Raising a lower bound a few operators at a time: one Si–H σ bond and one Si–Si π bond of disilene with its Si2–H5 and Si2–H6 bonds stretched to 1.65 Å, with one electron removed

Disilene (H₄Si₂, SMILES [SiH2]=[SiH2], with its heavy atoms numbered from the left), with its Si2–H5 and Si2–H6 bonds stretched from 1.47 to 1.65 Å. Bond lengths in Å: Si1–Si2 2.20. We keep 4 electrons in 4 atom-centred combinations of RHF/cc-pVDZ orbitals, and freeze the other 28. They are 1 = sp(Si2→H6), 2 = s(H6), 3 = sp(Si1), 4 = sp(Si2).

Let a_p and b_p remove an up and a down electron from orbital p, and E_pq = a_p†a_q + b_p†b_q. Then H = Σ h_pq E_pq + ½ Σ (pq|rs) (E_pq E_rs − δ_qr E_ps) is defined by these rounded integrals, with h_pq = h_qp and (pq|rs) = (qp|rs) = (rs|pq). Any others are set to zero. That can drop small repulsion integrals, apart from their mean field, which we add to h. With that and the rounding, this H is only a model of the active space. Energies are in millihartree.
h11 = −1199, h22 = −1272, h33 = −890, h44 = −1113, h12 = −259, h13 = 19, h14 = −62, h23 = 19, h24 = −4, h34 = 79
(11|11) = 461, (11|22) = 366, (11|33) = 203, (11|44) = 352, (22|22) = 744, (22|33) = 159, (22|44) = 253, (33|33) = 389, (33|44) = 212, (44|44) = 388
(12|12) = 12, (13|13) = 5, (14|14) = 34, (24|24) = 3, (34|34) = 5
(11|12) = 16, (11|13) = −11, (11|14) = 17, (11|23) = −3, (11|24) = −3, (11|34) = 3, (22|12) = 12, (22|13) = −11, (22|14) = 15, (22|24) = −16, (22|34) = 3, (33|12) = −3, (33|13) = −4, (33|14) = −8, (33|24) = 4, (33|34) = −3, (44|12) = −5, (44|13) = 3, (44|14) = 15, (44|23) = −3, (44|24) = 3, (44|34) = −2
(12|13) = −3, (12|14) = 3, (13|14) = 2, (13|24) = 2, (14|24) = −2, (14|34) = 2

Here we take one electron away, and keep the same orbitals and geometry.

E₀ is the lowest energy of this finite-basis H for 3 electrons with total spin 1/2. ⟨H⟩ is linear in the moments γ_pq = ⟨E_pq⟩ and Γ(pq|rs) = ⟨E_pq E_rs⟩ − δ_qr γ_ps, the spin-free one- and two-electron reduced density matrices (RDMs). As H is real, we can take the state to be real, with γ_pq = γ_qp and Γ(pq|rs) = Γ(rs|pq) = Γ(qp|sr). Minimizing ⟨H⟩ over all values of the moments that meet a chosen set of necessary conditions is a semidefinite program, and gives a lower bound (the variational 2-RDM method, or bootstrap).

Our operators are the excitations E_pq, the triplet excitations M_pq = √6 b_p†a_q, the singlet pairs S_pq = b_q a_p + b_p a_q, the triplet pairs T_pq = √6 a_q a_p, the hole pairs S† and T†, and c_p = √2 a_p and c†. The square roots only clear fractions. Averaging a state over all directions of its spin leaves γ and Γ unchanged, so we always do so, for trial states too. Then γ and Γ determine the averages of our operators' products. Normal ordering gives
⟨E_pq†E_rs⟩ = δ_pr γ_qs + Γ(qp|rs)
⟨M_pq†M_rs⟩ = 3δ_pr γ_qs − Γ(qp|rs) − 2Γ(qs|rp)
⟨S_pq†S_rs⟩ = Γ(pr|qs) + Γ(ps|qr)
For holes, add 2δ_pq w_rs + 2δ_rs w_pq − δ_ps w_rq − δ_rq w_ps to each Γ(pq|rs), where w = δ − γ.

The N-representability conditions that we impose are:
- Sum rules, two for the number of electrons and one for the total spin: Σ γ_pp = 3, Σ_r Γ(pq|rr) = 2γ_pq and Σ Γ(pq|qp) = 0.
- Box bounds: 0 ≤ γ_pp ≤ 2, 0 ≤ Γ(pp|qq) ≤ 4, and any other γ is within ±1 and Γ within ±2.
- ⟨A†A⟩ ≥ 0 for each single operator A above.
- The square O†O has ⟨O†O⟩ ≥ 0 for every real combination O of the operators in a chosen basis, so that their moment matrix ⟨A†B⟩ is positive semidefinite. It has a block for each type of operator, and the constant 1 counts as type E. Complete blocks give the P (S, T), Q (S†, T†) and G (E, M) conditions.

This H is small enough to diagonalize, so we do that first. To make a trial state, we take the main kets of the exact lowest state, and optimize and round their amplitudes. This trial state, which we don't normalize, gives an upper bound. In its kets, pq creates the singlet pair a_p†b_q† + a_q†b_p†, pp creates a_p†b_p†, and a lone p creates a_p†.
ψ = 100|12 3⟩ − 95|12 4⟩ + 82|11 3⟩ + 76|22 3⟩ − 76|22 4⟩ − 72|11 4⟩ + 25|44 2⟩ − 17|34 2⟩ + 16|24 3⟩ + 16|44 1⟩ − 13|34 1⟩ + 10|33 2⟩ + 9|14 3⟩ + 8|33 1⟩ − 4|11 2⟩ − 4|14 2⟩ + 4|22 1⟩
Its energy is U ≈ −3108.313, and its correlation energy, counted from the determinant of its most occupied natural orbitals, is 16.0. The orbitals hold 0.97, 0.98, 0.55 and 0.50 electrons. By the gap we mean U minus the lower bound, and by a gain or loss a rise or fall of the lower bound. We also solve with complete blocks beforehand, and use that bound and E₀ to judge our progress and decide when to stop.

We start with the operators that act on a single orbital:
Complete blocks: c, c†
Block E: 1, E11, E22, E33, E44
Block M: M11, M22, M33, M44
Block S: S11, S22, S33, S44
Block S†: S11†, S22†, S33†, S44†
The bound is then −3809.

At each step we look for single operators or small groups that would rule out the current minimizer, and shortlist them, mainly by cheap estimates that use ψ. We try each candidate by solving again, and keep the one that raises the bound most per operator. Those that we show or work through are picked afterwards: the winner, and a sample that favours large gains and violations. Choices are made before rounding, and ties or very near ties are broken arbitrarily. Gains, losses and computed bounds follow from the rounded gaps, so a very small gain or loss shows as zero. Moments, matrix entries, weights and other diagnostics are each rounded from unrounded values, so they can disagree in the last digits, or show as zero when small. Numbers are computed in floating point unless they are called proved. Proved bounds are rounded outwards, and the windows between them come from the printed numbers, as do percentages. By the minimizer we mean the optimal moments, taken near their analytic centre if they aren't unique.

The dual solution is a certificate: it writes ⟨H⟩ as the bound plus nonnegative terms, such as weighted squares. A term's slack is its value in ψ, so the slacks add up to the gap and show where the bound, or ψ, falls short. In a tight certificate, an operator's square can therefore have a large weight only if the operator nearly annihilates ψ. A certificate's split into squares isn't unique, so squares that we quote in different places can come from different splits.

Step 1. The gap is 701. We try 43 candidates.
Terms with most slack, taking at most one from each block: 46(2 − Γ(14|33)) has 87; 38(2 − Γ(22|24)) has 72.
The off-diagonal moments that lower the minimizer's energy most, relative to ψ, are Γ(11|12) = −2 (0.46 in ψ; coefficient 32 in ⟨H⟩, counting every term with this moment), Γ(11|14) = −2 (0.05 in ψ; coefficient 34 in ⟨H⟩), Γ(22|24) = 2 (0.09 in ψ; coefficient −32 in ⟨H⟩) and Γ(11|13) = 1.95 (−0.01 in ψ; coefficient −22 in ⟨H⟩).
As a check, we then solve for each operator not yet in block E, with these gains: E12 → 117; E13 → 75; E14 → 92; E21 → 125; E23 → 21; E24 → 100; E31 → 74; E32 → 21; E34 → 33; E41 → 82; E42 → 93; E43 → 34.
And for each not yet in block M: M12 → 80; M13 → 38; M14 → 6; M21 → 73; M23 → 28; M24 → 66; M31 → 32; M32 → 23; M34 → 36; M41 → 5; M42 → 59; M43 → 35.
And for each not yet in block S: S12 → 85; S13 → 36; S14 → 8; S23 → 36; S24 → 86; S34 → 42.
And for each not yet in block S†: S12† → 150; S13† → 31; S14† → 8; S23† → 31; S24† → 78; S34† → 42.
The best of these is also the best of our candidates. We keep S12†, which puts a singlet pair into sp(Si2→H6) and s(H6). The operator S12† + S22† puts an electron into the bonding combination of sp(Si2→H6) and s(H6), φ1 + φ2 (where φ_p is orbital p), which already holds 1.92 electrons. So its square averages to only 0.069 in ψ, against 1.2 for S12† alone. The new certificate has S12† in the square of S11† + 0.79 S22† + 0.74 S12† − 0.11 S44†, with weight 13, and its cross terms with S12† supply all of the coefficient −4 of Γ(14|24) in ⟨H⟩.

In tables, O combines the new operators, and perhaps some already in the basis, so that its square has a negative average at the minimizer.

Step 2. The gap is 551. We try 42 candidates, and show 8.
Slack in each block or other part of the certificate, leaving out any that rounds to zero: box bounds 452, single operators 14, E 48, S 14, S† 8, c 12, c† 3.
The minimizer has Γ(14|42) = 2 (−0.21 in ψ; coefficient −4 in ⟨H⟩), Γ(12|44) = 2 (0.46 in ψ; coefficient −10 in ⟨H⟩), γ11 = 0.95, γ44 = 0.55, Γ(11|22) = 0.94, Γ(12|21) = −0.59 and Γ(44|44) = 0. For O = M21 + M44,
⟨O†O⟩ = [3γ11 − 2Γ(11|22) − Γ(12|21)] + [3γ44 − 3Γ(44|44)] − 2[Γ(12|44) + 2Γ(14|42)] = 1.56 + 1.65 − 12.00 = −8.79, against 2.5 in ψ.
Adding M21 would constrain Γ(14|42) and Γ(12|44), whose box-bound terms have slack 9 + 6 = 15. It gains 17.
Other candidates:
add | O | ⟨O†O⟩ | in ψ | gain
E14 | E14 − 0.9 E33 | −3.1 | 0.51 | 87
E24 | E24 + 0.9 E33 − 0.8 E22 | −5.6 | 0.62 | 99
E41 | E33 − E41 | −3.0 | 1.1 | 80
M13 | M13 − 0.9 M33 | −9.1 | 2.0 | 35
M23 | M23 − 0.9 M33 | −10 | 2.1 | 27
S24 | S11 + 0.9 S24 | −6.3 | 1.3 | 85
S24† | S11† + 0.8 S24† | −5.2 | 1.7 | 75
We keep E24, which moves an electron from sp(Si2) to s(H6). The new certificate has E24 in the square of E22 + 0.35 E11 − 0.12 E24 − 1.33 + …, with weight 171.

Step 3. The gap is 452. We try 40 candidates, and show 7.
Off the diagonal, the energy is lowered most by Γ(11|14) = −2 (0.05 in ψ; coefficient 34 in ⟨H⟩), Γ(11|13) = 1.92 (−0.01 in ψ; coefficient −22 in ⟨H⟩), Γ(13|22) = 1.92 (0.00 in ψ; coefficient −22 in ⟨H⟩) and Γ(14|33) = 2 (0.12 in ψ; coefficient −16 in ⟨H⟩).
The minimizer has Γ(23|33) = −2 (−0.02 in ψ; coefficient 0 in ⟨H⟩), γ33 = 0.49, Γ(22|33) = 0.44, Γ(23|32) = 0.44 and Γ(33|33) = 0. For O = M23 − 0.9 M33,
⟨O†O⟩ = [3γ33 − 2Γ(22|33) − Γ(23|32)] + 0.81[3γ33 − 3Γ(33|33)] + 5.4Γ(23|33) = 0.15 + 1.19 − 10.80 = −9.46, against 2.1 in ψ.
Adding M23 would constrain Γ(12|31), Γ(22|23) and Γ(23|33), whose box-bound terms have slack 12 + 12 + 12 = 36. It gains 27.
Other candidates:
add | O | ⟨O†O⟩ | in ψ | gain
E13 | E13 + 0.8 E44 − 0.7 E22 | −5.2 | 0.71 | 80
E14 | E14 − 0.7 E33 − 0.6 E24 | −4.8 | 0.83 | 96
M13 | M13 − 0.9 M33 | −9.1 | 2.0 | 35
M14 | M14 − 0.9 M11 | −8.2 | 1.7 | 6
S23 | S11 − 0.9 S23 | −6.5 | 1.0 | 36
S13† | S13† − 0.8 S11† − 0.8 S12† | −12 | 0.8 | 55
We keep E14, which moves an electron from sp(Si2) to sp(Si2→H6).

Step 4. The gap is 356. We try 39 candidates, and show 13.
Slack by part: box bounds 246, single operators 4, E 68, M 2, S 17, S† 3, c 12, c† 4.
Terms with most slack: the square of E22 − 0.17 E44 − 0.08 E24 − 0.95 + … with weight 171 has 56; 28(2 + Γ(13|44)) has 56; 14(2 + Γ(13|33)) has 28.
(a) The minimizer has Γ(13|41) = −2 (0.25 in ψ; coefficient 4 in ⟨H⟩), γ33 = 0.53, γ34 = −0.54, γ44 = 0.57, Γ(13|31) = −0.53 and Γ(14|41) = −0.31. For O = E13 + E14,
⟨O†O⟩ = [γ33 + Γ(13|31)] + [γ44 + Γ(14|41)] + 2[γ34 + Γ(13|41)] = 0.00 + 0.26 − 5.08 = −4.82, against 0.03 in ψ.
Adding E13 would constrain Γ(13|44), Γ(13|33), Γ(13|41) and Γ(13|42), whose box-bound terms have slack 56 + 28 + 9 + 9 = 102. It gains 91.
(b) The minimizer has Γ(33|34) = 2 (−0.01 in ψ; coefficient −6 in ⟨H⟩), Γ(33|33) = 0, Γ(33|44) = 0.05 and Γ(34|43) = −0.05. For O = S34† − 0.9 S33†,
⟨O†O⟩ = [2 − γ33 − γ44 + Γ(33|44) + Γ(34|43)] + 0.81[4 − 4γ33 + 2Γ(33|33)] − 1.8[2Γ(33|34) − 2γ34] = 0.90 + 1.52 − 9.14 = −6.72, against 0.68 in ψ.
Adding S34† would constrain Γ(13|14), Γ(13|24) and Γ(33|34), whose box-bound terms have slack 8 + 8 + 4 = 20. It gains 42.
(c) The minimizer has Γ(13|33) = −2 (−0.03 in ψ; coefficient −8 in ⟨H⟩), Γ(11|13) = 1.91 (−0.01 in ψ; coefficient −22 in ⟨H⟩), γ11 = 0.91, γ13 = −0.09, Γ(11|11) = 0.09 and Γ(11|33) = 0.53. For O = M13 + 0.7 M11 − 0.7 M33,
⟨O†O⟩ = [3γ33 − 2Γ(11|33) − Γ(13|31)] + 0.49[3γ11 − 3Γ(11|11)] + 0.49[3γ33 − 3Γ(33|33)] + 1.4[3γ13 − 3Γ(11|13)] + 4.2Γ(13|33) + 0.98[Γ(11|33) + 2Γ(13|31)] = 1.06 + 1.21 + 0.78 − 8.40 − 8.40 − 0.52 = −14.27, against 2.4 in ψ.
Adding M13 would constrain Γ(13|44), Γ(13|33) and Γ(14|43), whose box-bound terms have slack 56 + 28 + 8 = 92. It gains 34.
Gains from other candidates: E23 → 21; E31 → 88; E43 → 40; M13, M21 and M31 → 69; M23 → 26; S13 → 35; S13, S23 and S34 → 111; S23 → 35; S13† → 56; S24† → 9.
We keep E13, which moves an electron from sp(Si1) to sp(Si2→H6).

Step 5. The gap is 265.2. We try 36 candidates, and show 9.
Terms with most slack: the square of E22 − 0.13 E44 − 0.07 E24 − 0.92 + … with weight 172 has 61; the square of S22 + 0.69 S44 + 0.56 S11 + 0.15 S33 with weight 10 has 18.
(a) The minimizer has Γ(22|23) = −2 (−0.02 in ψ; coefficient 0 in ⟨H⟩), γ22 = 0.99, γ23 = −0.10, γ33 = 0.55, Γ(22|22) = 0.01, Γ(22|33) = 0.50 and Γ(23|32) = 0.05. For O = S22† + 0.9 S23†,
⟨O†O⟩ = [4 − 4γ22 + 2Γ(22|22)] + 0.81[2 − γ22 − γ33 + Γ(22|33) + Γ(23|32)] + 1.8[2Γ(22|23) − 2γ23] = 0.06 + 0.82 − 6.84 = −5.96, against 1.5 in ψ.
Adding S23† would constrain Γ(12|13), Γ(22|23) and Γ(23|33), whose box-bound terms have slack 12 + 12 + 12 = 36. It gains 29.2.
(b) The minimizer has Γ(23|33) = −2 (−0.02 in ψ; coefficient 0 in ⟨H⟩) and Γ(33|33) = 0. For O = M32 − 0.8 M33 − 0.7 M22,
⟨O†O⟩ = [3γ22 − 2Γ(22|33) − Γ(23|32)] + 0.64[3γ33 − 3Γ(33|33)] + 0.49[3γ22 − 3Γ(22|22)] − 1.6[3γ23 − 3Γ(23|33)] + 4.2Γ(22|23) − 1.12[Γ(22|33) + 2Γ(23|32)] = 1.92 + 1.06 + 1.44 − 9.12 − 8.40 − 0.67 = −13.77, against 4.2 in ψ.
Adding M32 would constrain Γ(12|31), Γ(22|23) and Γ(23|33), whose box-bound terms have slack 12 + 12 + 12 = 36. It gains 19.4.
Gains from other candidates: E21 → 75.3; E23 → 21.3; E34 → 38.6; E43 → 39.8; M23 → 22.4; M43 → 30.3; S23 → 34.7.
We keep E21, which moves an electron from sp(Si2→H6) to s(H6). The operator E21 − E22 takes an electron from the antibonding combination of sp(Si2→H6) and s(H6), φ1 − φ2, which holds only 0.03 electrons. So its square averages to only 0.083 in ψ, against 1.5 for E21 alone. The new certificate has E21 in the square of E22 − 0.59 E21 + 0.05 E13 − 0.31 + …, with weight 101, and its cross terms with E21 supply −82 of the coefficient −518 of γ12 in ⟨H⟩.

Step 6. The gap is 189.9. We try 36 candidates, and show 9.
Terms with most slack: the square of E22 − 0.66 E44 − 0.63 E11 + 0.5 + … with weight 38 has 23; 10(2 + Γ(11|34)) has 15.
(a) The minimizer has Γ(12|41) = −2 (0.05 in ψ; coefficient 6 in ⟨H⟩) and Γ(12|31) = 2 (0.00 in ψ; coefficient −6 in ⟨H⟩). For A = E12, B = E13 and C = E14,
⟨A†A⟩ = γ22 + Γ(12|21) = 1.61
⟨A†B⟩ = γ23 + Γ(12|31) = 1.88, ⟨B†B⟩ = γ33 + Γ(13|31) = 0.41
⟨A†C⟩ = γ24 + Γ(12|41) = −1.80, ⟨B†C⟩ = γ34 + Γ(13|41) = −0.15, ⟨C†C⟩ = γ44 + Γ(14|41) = 0.28
So O = A − 0.9B + 0.9C has ⟨O†O⟩ = −4.2, against 2.9 in ψ.
Adding E12 would constrain Γ(12|41) and Γ(12|31), whose box-bound terms have slack 12 + 12 = 24. It gains 47.5.
(b) The minimizer has Γ(23|33) = −2 (−0.02 in ψ; coefficient 0 in ⟨H⟩), γ33 = 0.56, Γ(22|33) = 0.26, Γ(23|32) = −0.26 and Γ(33|33) = 0. For O = M23 − M33,
⟨O†O⟩ = [3γ33 − 2Γ(22|33) − Γ(23|32)] + [3γ33 − 3Γ(33|33)] + 6Γ(23|33) = 1.42 + 1.68 − 12.00 = −8.90, against 2.4 in ψ.
Adding M23 would constrain Γ(12|31), Γ(22|23) and Γ(23|33), whose box-bound terms have slack 12 + 12 + 12 = 36. It gains 20.9.
Gains from other candidates: E41 → 24.9; E42 → 11.1; M32 → 18.7; M34 → 29.5; S23 → 24.0; S34 → 39.7; S14† → 11.1.
We keep E12, which moves an electron from s(H6) to sp(Si2→H6). The operator E12 − E11 takes an electron from the antibonding combination of s(H6) and sp(Si2→H6), φ2 − φ1, which holds only 0.03 electrons. So its square averages to only 0.080 in ψ, against 1.6 for E12 alone. The new certificate has E12 in the square of E22 + 0.71 E12 − 0.58 E11 − 0.64 + …, with weight 73, and its cross terms with E12 supply −127 of the coefficient −518 of γ12 in ⟨H⟩.

Step 7. The gap is 142.4. We try 35 candidates, and show 7.
Terms with most slack: the square of E22 + 0.89 E11 + 0.74 E14 − 2.51 + … with weight 35 has 16; 10(2 + Γ(11|34)) has 15.
Off the diagonal, the energy is lowered most by γ14 = 0.32 (0.16 in ψ; coefficient −124 in ⟨H⟩), γ34 = −0.60 (−0.51 in ψ; coefficient 158 in ⟨H⟩), Γ(22|24) = 0.48 (0.09 in ψ; coefficient −32 in ⟨H⟩) and Γ(33|34) = 2 (−0.01 in ψ; coefficient −6 in ⟨H⟩).
The minimizer has Γ(14|34) = −2 (−0.06 in ψ; coefficient 4 in ⟨H⟩), Γ(33|34) = 2 (−0.01 in ψ; coefficient −6 in ⟨H⟩), γ33 = 0.56, γ44 = 0.66, Γ(14|33) = 0.37, Γ(14|41) = −0.38, Γ(33|33) = 0 and Γ(34|43) = −0.20. For O = E43 + 0.8 E14 − 0.7 E33,
⟨O†O⟩ = [γ33 + Γ(34|43)] + 0.64[γ44 + Γ(14|41)] + 0.49[γ33 + Γ(33|33)] + 1.6Γ(14|34) − 1.4Γ(33|34) − 1.12Γ(14|33) = 0.36 + 0.18 + 0.27 − 3.20 − 2.80 − 0.41 = −5.60, against 0.81 in ψ.
Adding E43 would constrain Γ(11|34), Γ(22|34), Γ(14|34) and Γ(33|34), whose box-bound terms have slack 15 + 15 + 8 + 4 = 42. It gains 40.1.
Other candidates:
add | O | ⟨O†O⟩ | in ψ | gain
E41 | E13 + E41 | −3.0 | 1.0 | 17.4
M23 | M23 − M33 | −9.1 | 2.4 | 18.5
M34 | M33 + M34 | −12 | <0.1 | 29.5
M42 | M22 + 0.8 M11 + 0.7 M42 | −0.65 | 0.66 | 0.9
S34 | S33 − S34 | −8.0 | 0.12 | 39.3
S34† | S34† − 0.9 S33† | −7.2 | 0.68 | 43.8
We keep S34†, which puts a singlet pair into sp(Si1) and sp(Si2). To see why S34† and S33† go together, note that S34†|12 3⟩ = −0.5 S33†|12 4⟩. These kets have amplitudes 100 and −95 in ψ, so they cancel in S34† − 0.53 S33†. Its square averages to 0.46 in ψ, against 1.0 for S34† alone. The new certificate has S34† in the square of S34† − 0.51 S33† − 0.43 S44† + 0.17 S11† + …, with weight 5.9, and its cross terms with S34† supply all of the coefficient 4 of Γ(13|14) in ⟨H⟩.

Step 8. The gap is 98.6. We try 34 candidates, and show 6.
Terms with most slack: the square of E22 + 0.91 E11 + 0.77 E14 − 2.58 + … with weight 33 has 16; 6.0(2 + Γ(22|23)) has 12; 6.0(2 + Γ(23|33)) has 12.
Off the diagonal, the energy is lowered most by γ14 = 0.31 (0.16 in ψ; coefficient −124 in ⟨H⟩), Γ(22|24) = 0.46 (0.09 in ψ; coefficient −32 in ⟨H⟩), Γ(11|23) = 1.91 (−0.04 in ψ; coefficient −6 in ⟨H⟩) and Γ(23|44) = 1.91 (−0.01 in ψ; coefficient −6 in ⟨H⟩).
add | O | ⟨O†O⟩ | in ψ | gain
E32 | E32 − 0.8 E14 + 0.7 E33 | −5.6 | 0.93 | 30.7
E42 | E13 + 0.9 E42 | −2.3 | 0.91 | 14.2
M13 | M13 − 0.9 M44 | −6.2 | 1.6 | 9.9
M23 | M23 − M33 | −9.3 | 2.4 | 18.8
M32 | M22 − M32 | −7.6 | 3.9 | 16.8
M34 | M34 + 0.9 M33 − 0.7 M44 − 0.6 M22 | −0.91 | 1.3 | 0.0
We keep E32, which moves an electron from s(H6) to sp(Si1).

If a square averages to −v at the minimizer, forcing it up to zero should raise the bound by about kv²/2, where k is its stiffness. A new operator often gains more than that, since it allows other squares too. One extra solve gives the stiffness of every square: 1/k = gᵀ(∇²Φ)⁻¹g, where g is the gradient of that average with respect to the independent moments, and Φ = −μ Σ log det is the interior-point solver's barrier, summed over the blocks and scalar inequalities, at the central path's point with μ = gap/200. These estimates can be a poor guide, so we leave them out at steps where box bounds account for much of the gap.

Step 9. The gap is 67.9. We try 31 candidates, and show 8.
Slack by part: box bounds 15, single operators 5, E 31, S 7, S† 1, c 3, c† 6.
Off the diagonal, the energy is lowered most by γ14 = 0.31 (0.16 in ψ; coefficient −124 in ⟨H⟩), Γ(22|24) = 0.46 (0.09 in ψ; coefficient −32 in ⟨H⟩), γ34 = −0.58 (−0.51 in ψ; coefficient 158 in ⟨H⟩) and γ13 = −0.23 (−0.02 in ψ; coefficient 38 in ⟨H⟩).
add | lowest eigenvector of the enlarged matrix | eigenvalue −v | eigenvector's square in ψ | k | kv²/2 | gain
E41 | 0.6 E41 + 0.4 E14 − 0.4 E33 + 0.3 E11 + … | −0.46 | 0.30 | 26 | 2.8 | 11.1
E41, E43 | 0.7 E43 + 0.5 E41 + 0.5 E14 + 0.09 E11 + … | −2.9 | 0.35 | 4.8 | 20 | 27.5
M13 | 0.7 M13 − 0.6 M44 + 0.3 M11 + … | −3.9 | 0.94 | 6.4 | 49 | 11.4
M14, M43 | 0.7 M14 − 0.7 M43 − 0.2 M11 + 0.1 M22 + … | −4.9 | 0.88 | 0.75 | 9.0 | 6.3
M34, M41 | 0.7 M34 − 0.7 M41 − 0.2 M22 + 0.2 M33 + … | −4.4 | 1.3 | 0.33 | 3.2 | 6.0
S13 | 0.7 S13 + 0.7 S44 + 0.1 S22 − 0.04 S11 + … | −3.7 | 0.04 | 10 | 68 | 8.4
S13† | 0.7 S13† + 0.6 S44† − 0.2 S11† − 0.1 S12† + … | −2.9 | 1.0 | 3.5 | 15 | 8.1
S14† | 0.7 S14† + 0.6 S34† + 0.2 S11† + 0.2 S22† + … | −2.1 | 0.49 | 0.9 | 2.0 | 11.3
We keep E41 and E43.

Step 10. The gap is 40.4. We try 32 candidates, and show 7.
Terms with most slack: the square of E22 + 0.79 E14 + 0.54 E11 − 2.07 + … with weight 30 has 17; the square of c1† + 0.99 c2† + 0.4 c4† − 0.36 c3† with weight 26 has 3.5.
(a) The minimizer has Γ(12|42) = −0.37 (0.06 in ψ; coefficient 0 in ⟨H⟩) and Γ(22|24) = 0.43 (0.09 in ψ; coefficient −32 in ⟨H⟩). For A = E42, B = E21, C = E22 and D = E41,
⟨A†A⟩ = γ22 + Γ(24|42) = 1.02
⟨A†B⟩ = Γ(12|42) = −0.37, ⟨B†B⟩ = γ11 + Γ(12|21) = 1.53
⟨A†C⟩ = Γ(22|24) = 0.43, ⟨B†C⟩ = γ12 + Γ(12|22) = 1.38, ⟨C†C⟩ = γ22 + Γ(22|22) = 1.29
⟨A†D⟩ = γ12 + Γ(14|42) = 0.84, ⟨B†D⟩ = Γ(12|41) = 0.14, ⟨C†D⟩ = Γ(14|22) = 0.17, ⟨D†D⟩ = γ11 + Γ(14|41) = 0.50
So O = A + 0.9B − 0.9C − 0.9D has ⟨O†O⟩ = −1.4, against 0.13 in ψ.
Adding E42 would give the enlarged matrix the lowest eigenvalue −0.61, whose eigenvector's square has stiffness 5.7, which suggests a gain of 1.1. It gains 12.5.
(b) The minimizer has Γ(14|32) = −0.17 (0.24 in ψ; coefficient 0 in ⟨H⟩), Γ(13|32) = 0 (−0.26 in ψ; coefficient 0 in ⟨H⟩), Γ(13|41) = 0.58 (0.25 in ψ; coefficient 4 in ⟨H⟩), γ11 = 0.92, γ12 = 0.92, γ22 = 0.97, Γ(13|31) = −0.09, Γ(14|41) = −0.42 and Γ(23|32) = −0.48. For O = E31 − E32 − 0.7 E41,
⟨O†O⟩ = [γ11 + Γ(13|31)] + [γ22 + Γ(23|32)] + 0.49[γ11 + Γ(14|41)] − 2[γ12 + Γ(13|32)] − 1.4Γ(13|41) + 1.4Γ(14|32) = 0.83 + 0.49 + 0.25 − 1.84 − 0.81 − 0.24 = −1.32, against 0.38 in ψ.
Adding E31 would give eigenvalue −0.82 and stiffness 0.25, so we expect 0.1. It gains 7.9.
Gains from other candidates: M12 → 1.7; M41 → 4.4; S13† → 1.6; S13† and S14† → 7.2; S13†, S14† and S24† → 9.7.
We keep E42, which moves an electron from s(H6) to sp(Si2). The operator E42 − E41 takes an electron from the antibonding combination of s(H6) and sp(Si2→H6), φ2 − φ1, which holds only 0.03 electrons. So its square averages to only 0.047 in ψ, against 0.77 for E42 alone. The new certificate has E42 in the square of E22 + 0.95 E41 − 0.61 E42 − 2.08 + …, with weight 20, and its cross terms with E42 supply −25 of the coefficient −32 of Γ(22|24) in ⟨H⟩.

Step 11. The gap is 27.94. We try 32 candidates, and show 11.
Slack by part: single operators 0.2, E 18.2, M 1.1, S 1.1, S† 2.1, c 0.6, c† 4.6.
Terms with most slack: the square of E22 + 0.88 E41 − 0.67 E13 − 1.92 + … with weight 9.2 has 6; the square of c2† + 0.96 c1† + 0.43 c4† − 0.38 c3† with weight 30 has 5.
(a) The minimizer has Γ(13|32) = 0 (−0.26 in ψ; coefficient 0 in ⟨H⟩), Γ(14|32) = −0.14 (0.24 in ψ; coefficient 0 in ⟨H⟩), Γ(13|41) = 0.58 (0.25 in ψ; coefficient 4 in ⟨H⟩), γ11 = 0.92, γ12 = 0.91, γ22 = 0.95, Γ(13|31) = −0.19, Γ(14|41) = −0.30 and Γ(23|32) = −0.51. For O = E31 − E32 − 0.6 E41,
⟨O†O⟩ = [γ11 + Γ(13|31)] + [γ22 + Γ(23|32)] + 0.36[γ11 + Γ(14|41)] − 2[γ12 + Γ(13|32)] − 1.2Γ(13|41) + 1.2Γ(14|32) = 0.73 + 0.44 + 0.22 − 1.82 − 0.70 − 0.17 = −1.30, against 0.29 in ψ.
Adding E31 would give eigenvalue −0.81 and stiffness 0.15, so we expect 0.05. It gains 6.42.
(b) The minimizer has Γ(22|23) = −0.38 (−0.02 in ψ; coefficient 0 in ⟨H⟩) and Γ(24|42) = 0.10 (−0.20 in ψ; coefficient 3 in ⟨H⟩). For A = M22, B = M11, C = M44 and D = M23,
⟨A†A⟩ = 3γ22 − 3Γ(22|22) = 2.005
⟨A†B⟩ = −Γ(11|22) − 2Γ(12|21) = −1.805, ⟨B†B⟩ = 3γ11 − 3Γ(11|11) = 1.78
⟨A†C⟩ = −Γ(22|44) − 2Γ(24|42) = −0.679, ⟨B†C⟩ = −Γ(11|44) − 2Γ(14|41) = 0.232, ⟨C†C⟩ = 3γ44 − 3Γ(44|44) = 1.47
⟨A†D⟩ = 3γ23 − 3Γ(22|23) = 0.614, ⟨B†D⟩ = −Γ(11|23) − 2Γ(12|31) = −0.59, ⟨C†D⟩ = −Γ(23|44) − 2Γ(24|43) = 0.82, ⟨D†D⟩ = 3γ33 − 2Γ(22|33) − Γ(23|32) = 1.27
So O = A + 0.7B + 0.6C − 0.5D has ⟨O†O⟩ = −0.12, against 0.86 in ψ.
Adding M23 would give eigenvalue −0.055 and stiffness 12, so we expect 0.02. It gains 0.05.
Gains from other candidates: E23 → 2.14; M13 → 1.33; M34 → 0.02; M42 → 1.02; M43 → 2.06; S23 → 2.29; S34 → 3.03; S13† and S14† → 4.42; T14, T24 and T34 → 2.21.
We keep E31, which moves an electron from sp(Si2→H6) to sp(Si1). The new certificate has E31 in the square of E22 + 0.95 E11 − 0.31 E31 − 1.82 + …, with weight 34, and its cross terms with E31 supply −20 of the coefficient −22 of Γ(11|13) in ⟨H⟩.

Step 12. The gap is 21.52. We try 29 candidates, and show 11.
(a) The minimizer has Γ(12|32) = −0.49 (−0.02 in ψ; coefficient 0 in ⟨H⟩) and Γ(22|23) = −0.39 (−0.02 in ψ; coefficient 0 in ⟨H⟩). For A = S22, B = S13, C = S23 and D = S12,
⟨A†A⟩ = 2Γ(22|22) = 0.61
⟨A†B⟩ = 2Γ(12|32) = −0.97, ⟨B†B⟩ = Γ(11|33) + Γ(13|31) = 0.39
⟨A†C⟩ = 2Γ(22|23) = −0.77, ⟨B†C⟩ = Γ(12|33) + Γ(13|32) = −0.55, ⟨C†C⟩ = Γ(22|33) + Γ(23|32) = 0.07
⟨A†D⟩ = 2Γ(12|22) = 0.91, ⟨B†D⟩ = Γ(11|23) + Γ(12|31) = 0.20, ⟨C†D⟩ = Γ(12|23) + Γ(13|22) = 0.32, ⟨D†D⟩ = Γ(11|22) + Γ(12|21) = 1.24
So O = A + 0.9B + 0.9C − 0.5D has ⟨O†O⟩ = −4.1, against 0.83 in ψ.
Adding S12, S13 and S23 would give eigenvalue −1.5 and stiffness 3.3, so we expect 3.7. They gain 7.62, and separately they gain 4.09, 1.01 and 2.65.
(b) The minimizer has Γ(12|12) = 0.26 (0.36 in ψ; coefficient 12 in ⟨H⟩), Γ(22|22) = 0.30 (0.36 in ψ), Γ(11|11) = 0.36, Γ(11|12) = 0.478, Γ(11|22) = 0.62, Γ(12|21) = 0.62 and Γ(12|22) = 0.454. For O = S12 − 0.8 S22 − 0.7 S11,
⟨O†O⟩ = [Γ(11|22) + Γ(12|21)] + 1.28Γ(22|22) + 0.98Γ(11|11) − 3.2Γ(12|22) − 2.8Γ(11|12) + 2.24Γ(12|12) = 1.24 + 0.38 + 0.35 − 1.45 − 1.34 + 0.58 = −0.24, against 0.041 in ψ.
Adding S12 would give eigenvalue −0.14 and stiffness 75, so we expect 0.74. It gains 4.09.
Gains from other candidates: E23 → 3.70; E34 → 3.54; M12 → 2.26; M31 → 0.36; M41 → 2.01; M43 → 1.16; S23 → 2.65; S13† and S23† → 4.28; S23† → 0.07.
We keep S12, which takes a singlet pair from sp(Si2→H6) and s(H6). The operator S12 − S11 takes an electron from the antibonding combination of s(H6) and sp(Si2→H6), φ2 − φ1, which holds only 0.03 electrons. So its square averages to only 0.048 in ψ, against 1.2 for S12 alone. The new certificate has S12 in the square of S12 − 0.98 S22 − 0.37 S11 − 0.024 S44 + …, with weight 29, and its cross terms with S12 supply −2.8 of the coefficient −4 of Γ(14|24) in ⟨H⟩.

Step 13. The gap is 17.43. We try 28 candidates, and show 11.
Terms with most slack: the square of E11 + 0.73 E44 − 0.69 E22 − 0.86 + … with weight 11 has 4.2; the square of c2† + 0.95 c1† + 0.35 c4† − 0.25 c3† with weight 31 has 2.7.
(a) The minimizer has Γ(24|44) = 0.119 (0.05 in ψ; coefficient 6 in ⟨H⟩), Γ(44|44) = 0.011 (0.027 in ψ), Γ(22|44) = 0.47 and Γ(24|42) = 0.02. For O = S44 − 0.4 S24,
⟨O†O⟩ = 2Γ(44|44) + 0.16[Γ(22|44) + Γ(24|42)] − 1.6Γ(24|44) = 0.022 + 0.078 − 0.190 = −0.090, against 0.014 in ψ.
Adding S24 would give eigenvalue −0.13 and stiffness 49, so we expect 0.41. It gains 0.81.
(b) The minimizer has Γ(22|23) = −0.45 (−0.02 in ψ; coefficient 0 in ⟨H⟩), Γ(22|22) = 0.33, Γ(22|33) = 0.53 and Γ(23|32) = −0.40. For O = S23 + 0.7 S22,
⟨O†O⟩ = [Γ(22|33) + Γ(23|32)] + 0.98Γ(22|22) + 2.8Γ(22|23) = 0.13 + 0.32 − 1.26 = −0.81, against 0.55 in ψ.
Adding S23 would give eigenvalue −0.91 and stiffness 19, so we expect 7.9. It gains 3.09.
(c) The minimizer has Γ(13|32) = −1.11 (−0.26 in ψ; coefficient 0 in ⟨H⟩), γ33 = 0.58 and Γ(13|31) = −0.21. For O = E23 + 0.9 E13,
⟨O†O⟩ = [γ33 + Γ(23|32)] + 0.81[γ33 + Γ(13|31)] + 1.8Γ(13|32) = 0.18 + 0.30 − 2.00 = −1.52, against 0.02 in ψ.
Adding E23 would give eigenvalue −1.2 and stiffness 6.9, so we expect 5.0. It gains 3.95.
Gains from other candidates: E34 → 3.03; M31 and M32 → 2.73; S13 → 1.59; S13 and S23 → 3.53; S34 → 2.15; S13† and S23† → 3.75; S14† → 0.83; S23† → 0.35.
We keep E23, which moves an electron from sp(Si1) to s(H6). Note that E23|11 3⟩ = −E13|12 3⟩. These kets have amplitudes 82 and 100 in ψ, so they cancel in E23 + 0.82 E13. Its square averages to 0.027 in ψ, against 0.28 for E23 alone. The new certificate has E23 in the square of E23 + 0.97 E13 − 0.45 E11 + 1.39 + …, with weight 5.9, and its cross terms with E23 supply −5.3 of the coefficient −6 of Γ(11|23) in ⟨H⟩.

Step 14. The gap is 13.48. We try 27 candidates, and show 8.
Slack by part: single operators 0.5, E 6.4, M 0.1, S 1.6, S† 1.3, c 0.5, c† 3.1.
Off the diagonal, the energy is lowered most by γ23 = −0.15 (−0.04 in ψ; coefficient 38 in ⟨H⟩), Γ(22|24) = 0.16 (0.09 in ψ; coefficient −32 in ⟨H⟩) and γ14 = 0.170 (0.158 in ψ; coefficient −124 in ⟨H⟩).
add | eigenvector | −v | in ψ | k | kv²/2 | gain
E34 | 0.7 E34 + 0.4 E33 + 0.3 E24 + 0.3 E14 + … | −0.53 | 0.015 | 21 | 2.9 | 7.13
M32 | 0.7 M11 + 0.7 M22 + 0.2 M44 − 0.1 M32 + … | −0.030 | 0.11 | 310 | 0.14 | 0.12
M43 | 0.7 M44 + 0.6 M43 + 0.2 M22 − 0.2 M33 + … | −0.46 | 0.11 | 14 | 1.5 | 3.85
S13 | 0.9 S44 + 0.4 S13 + 0.1 S33 + 0.1 S22 + … | −0.085 | 0.0071 | 25 | 0.09 | 0.20
S34 | 0.7 S34 + 0.7 S33 − 0.3 S44 − 0.07 S11 + … | −0.48 | 0.026 | 17 | 2.0 | 4.92
S13† | 0.8 S34† − 0.5 S44† − 0.3 S33† − 0.2 S13† + … | −0.036 | 0.089 | 74 | 0.05 | 0.13
S23† | 0.8 S34† − 0.4 S44† − 0.3 S33† + 0.2 S23† + … | −0.037 | 0.089 | 75 | 0.05 | 0.15
T12†, T23†, T24† | 0.9 T12† − 0.3 T24† + 0.2 T23† | −0.11 | 0.037 | 370 | 2.2 | 2.18
We keep E34, which moves an electron from sp(Si2) to sp(Si1). The new certificate has E34 in the square of E44 − 0.9 E34 + 0.46 E11 − 1.75 + …, with weight 34, and its cross terms with E34 supply 107 of the coefficient 158 of γ34 in ⟨H⟩.

Steps 15 to 26, showing only what we keep:
step | gap | add | O | ⟨O†O⟩ | in ψ | gain
15 | 6.35 | S34 | S33 + S44 + 0.8 S34 | −0.11 | 0.020 | 1.44
16 | 4.91 | M12 | M11 − 0.9 M12 + 0.3 M22 | −0.060 | 0.021 | 0.50
17 | 4.41 | M21, M34 | M34 − 0.9 M11 + 0.9 M33 + 0.6 M12 − 0.6 M21 | −0.10 | 0.047 | 0.68
18 | 3.73 | S24 | S34 − 0.9 S22 + 0.7 S24 + 0.6 S12 | −0.087 | 0.019 | 0.52
19 | 3.21 | M43 | M43 + M44 + 0.9 M21 + 0.7 M11 | −0.032 | 0.044 | 0.35
20 | 2.861 | M31 | M34 + 0.9 M33 − 0.1 M31 | −0.020 | 0.010 | 0.384
21 | 2.477 | S14 | S14 + 0.8 S34 − 0.4 S24 | −0.037 | 0.0072 | 0.287
22 | 2.190 | M41 | M11 + M22 + 0.3 M41 − 0.2 M31 | −0.035 | 0.016 | 0.280
23 | 1.910 | M13 | M21 − 0.8 M22 + 0.1 M13 − 0.07 M44 | −0.0070 | 0.0070 | 0.240
24 | 1.670 | S23 | S11 − 0.9 S22 − 0.9 S23 − 0.7 S24 | −0.019 | 0.0051 | 0.147
25 | 1.523 | S13 | S24 − 0.9 S44 + 0.7 S13 − 0.3 S11 | −0.020 | 0.031 | 0.191
26 | 1.332 | M23, M24 | M34 − 0.9 M24 + 0.85 M33 − 0.8 M23 − 0.1 M31 − 0.07 M11 | −0.012 | 0.010 | 0.186

With 29 operators added, the bound is −3109.459 and the gap is 1.146. We stop here to keep the program small.

To judge what completing one block would gain, we can add up kv²/2 over the negative eigenvectors that it would have at the last minimizer:
block | lowest eigenvalue | Σ kv²/2 | gain
M | −0.0047 | 0.054 | 0.094
S† | −0.0046 | 0.022 | 0.043
T | −0.013 | 0.16 | 0.417
T† | 0.0053 | 0 | 0.000
Completing every block, which gives all of P, Q and G, would leave a gap of 0.625. Adding the T1 and T2 conditions as well, ⟨O†O + OO†⟩ ≥ 0 for every cubic O, would leave 0.127.

The sum-of-squares certificate for the conditions that we chose, rounded to rational numbers and verified in exact arithmetic, proves E₀ ≥ −3109.460. These are some of its main squares:
weight | operator | slack
177 | E22 + 0.31 E12 − 0.27 E21 − 1.15 + … | 0.10
83 | S22 − 0.77 S12 + 0.23 S23 + 0.09 S24 + … | 0.08
78 | E11 + 0.41 E21 − 0.39 E12 − 1.18 + … | 0.10
43 | M22 − 0.65 M21 + 0.41 M11 + 0.14 M41 + … | 0.13
35 | S12† + 0.85 S22† + 0.4 S11† + 0.05 S44† + … | 0.17
9.2 | M24 + 0.98 M23 − 0.95 M34 − 0.82 M33 + … | 0.09

With the trial state, we have proved −3109.460 ≤ E₀ ≤ −3108.313, a window of 1.147, or 7.2% of ψ's correlation energy. Our earlier diagonalization gave E₀ ≈ −3108.437, so the lower bound is off by 1.023 and the upper by 0.124.